Delsarte–Yudin bounds for 30 particles on a circle with the flat-topped repulsion exp(−(r/0.8)⁸)

N = 30 classical particles lie on the unit circle in ℝ², and r is the chord between two. The energy E sums exp(−(r/0.8)⁸) over all 435 pairs, and E₀ is its minimum. Particles may coincide.

Bounds are rounded outwards (lower ones down, upper ones up). Gaps and the slack on the trial come from the printed bounds, and shares of the slack are rounded so that they add up.

Write exp(−(r/0.8)⁸) as f(t), with t = x·y = 1 − r²/2. For a pair at the angle θ put P_k(t) = cos kθ. By the addition theorem, each structure factor S_k = 1 + (1/15) Σ_pairs P_k(t) is a sum of squares. For h = Σ c_k P_k,
E = 450 c₀ − 15 h(1) + Σ_pairs (f − h) + 15 Σ_(k≥1) c_k S_k,
so E₀ ≥ 450 c₀ − 15 h(1) if h ≤ f and c₁, c₂, … ≥ 0. Numerically f = 0.246 + 0.442 P₁ + 0.309 P₂ + 0.145 P₃ + 0.00530 P₄ − 0.0721 P₅ − 0.0820 P₆ − 0.0469 P₇ + … The negative P₅ term rules out h = f.

Linear programs find h, and interval arithmetic proves h ≤ f. The dual optimum (uncertified) gives a particle w partners at each contact point t, and its first negative S_k shows the least degree worth trying next. Up to degree 1 nothing beats h = 0 noticeably.
degree | t (w) with w ≥ 0.01 | f(t) | lower bound | next S_k ≤ −0.002 (k ≤ 30) | seconds
2 | −1 (9.9), 0.464 (19.1) | <10⁻¹², 0.0004 | 0.1 | S₃ = −28 | 0.04
3 | −0.733 (14.2), 0.575 (12.6), 1 (2.2) | <10⁻¹², 0.045, 1 | 41.5 | S₄ = −21 | 0.06
4 | −1 (5.3), −0.448 (10.4), 0.558 (9.7), 1 (3.6) | <10⁻¹², <10⁻¹², 0.026, 1 | 57.37 | S₅ = −6.6 | 0.06
5 | −0.941 (7), −0.377 (8.8), 0.545 (9.4), 1 (3.8) | <10⁻¹², <10⁻¹², 0.017, 1 | 58.86 | S₈ = −12 | 0.05
8 | −1 (3.6), −0.825 (4.2), −0.352 (8), 0.544 (9.4), 1 (3.8) | <10⁻¹², <10⁻¹², <10⁻¹², 0.016, 1 | 58.96 | S₉ = −9.1 | 0.05
11 | −0.984 (5.1), −0.708 (2.6), −0.404 (7.5), 0.161 (0.86), 0.543 (9.1), 1 (3.8) | <10⁻¹², <10⁻¹², <10⁻¹², <10⁻¹², 0.016, 1 | 59.44 | S₁₄ = −3.8 | 0.07
15 | −0.986 (4.9), …, −0.389 (6.8), 0.189 (0.85), 0.543 (9.1), 1 (3.8) | <10⁻¹², …, <10⁻¹², <10⁻¹², 0.016, 1 | 59.47 | S₁₆ = −4.3 | 0.08
30 | −0.986 (4.8), …, −0.083 (0.4), 0.245 (0.78), 0.547 (8.9), 1 (3.8) | <10⁻¹², …, <10⁻¹², <10⁻¹², 0.018, 1 | 59.53 | – | 0.2

The best of 300 descents puts the particles on 6 sites, to within r = 0.02: 1 site holding 6, 4 sites holding 5 and 1 site holding 4. Pairs of sites lie at t = −1.000 (×3), −0.509 (×1), −0.505 (×1), −0.501 (×1), −0.500 (×1), −0.495 (×1), −0.490 (×1), 0.495 (×2), 0.500 (×2), 0.505 (×2). Its S_k start 0.090, 0.094, 1×10⁻⁷, 0.11, 0.16, 30, 0.043. Its verified energy gives 59.53 ≤ E₀ ≤ 61.39. Random positions average 107.16, so the correlation energy (the amount that the upper bound saves) is 45.77. Relative to the correlation energy, the gap is 134% at degree 2, 43% at 3, 8.8% at 4, 5.5% at 5, 5.3% at 8, 4.3% at 11, 4.2% at 15 and 4.1% at 30.

A short certificate is exactly
h = 0.16533 + 0.3078 P₁ + 0.2418 P₂ + 0.1543 P₃ + 0.0736 P₄ + 0.0209 P₅ + 0.0088 P₈ + 0.0134 P₉ + 0.0102 P₁₀ + 0.0038 P₁₁,
with h ≤ f proved on 22 subintervals. It has h(1) = 0.99993 against f(1) = 1, so E₀ ≥ 59.39. Its slack on the trial is 2.00. From unrounded values, the S_k supply 49.2% of that, including S₁ (21.1%), S₂ (17.1%), S₄ (6.3%) and S₅ (2.5%). The table shares out the rest, assigning the trial's pairs to the nearest local minimum of f − h.
t | P₁, P₂, P₃, P₄, P₅, P₈, P₉, P₁₀, P₁₁ | f | h | pairs | share of slack
−0.983 | −0.983, 0.933, −0.85, 0.739, −0.603, 0.093, 0.091, −0.272, 0.444 | <10⁻¹² | −0.00020 | 75 | 1.8%
−0.704 | −0.704, −0.009, 0.716, −1, 0.691, 0.999, −0.679, −0.044, 0.74 | <10⁻¹² | −0.00002 | 0 | 0%
−0.408 | −0.408, −0.667, 0.952, −0.11, −0.863, −0.976, 0.598, 0.488, −0.996 | <10⁻¹² | −0.00011 | 149 | 3.2%
0.16 | 0.16, −0.949, −0.464, 0.8, 0.72, 0.281, 0.992, 0.036, −0.981 | <10⁻¹² | −0.00001 | 0 | 0%
0.543 | 0.543, −0.41, −0.989, −0.663, 0.268, −0.12, −0.899, −0.856, −0.031 | 0.01561 | 0.01555 | 150 | 45.6%
1 | 1, 1, 1, 1, 1, 1, 1, 1, 1 | 1.00000 | 0.99993 | 61 | 0.2%

The same h gives E₀ ≥ 0.082665N² − 0.499965N for every N.
N | lower | trial's sites × occupancy | upper
28 | 50.81 | 4×5 + 2×4 | 52.34
29 | 55.02 | 5×5 + 1×4 | 56.36
30 | 59.39 | 1×6 + 4×5 + 1×4 | 61.39
31 | 63.94 | 1×6 + 5×5 | 65.42
32 | 68.65 | 2×6 + 4×5 | 70.44

Must particles come close? If all pairs have r ≥ r₀, h ≤ f is only needed there, and degree 30 gives E ≥ 59.72 for r₀ = 0.02, E ≥ 60.73 for r₀ = 0.05 and E ≥ 70.73 for r₀ = 0.1. The last exceeds the upper bound, so every ground state has a pair with r < 0.1.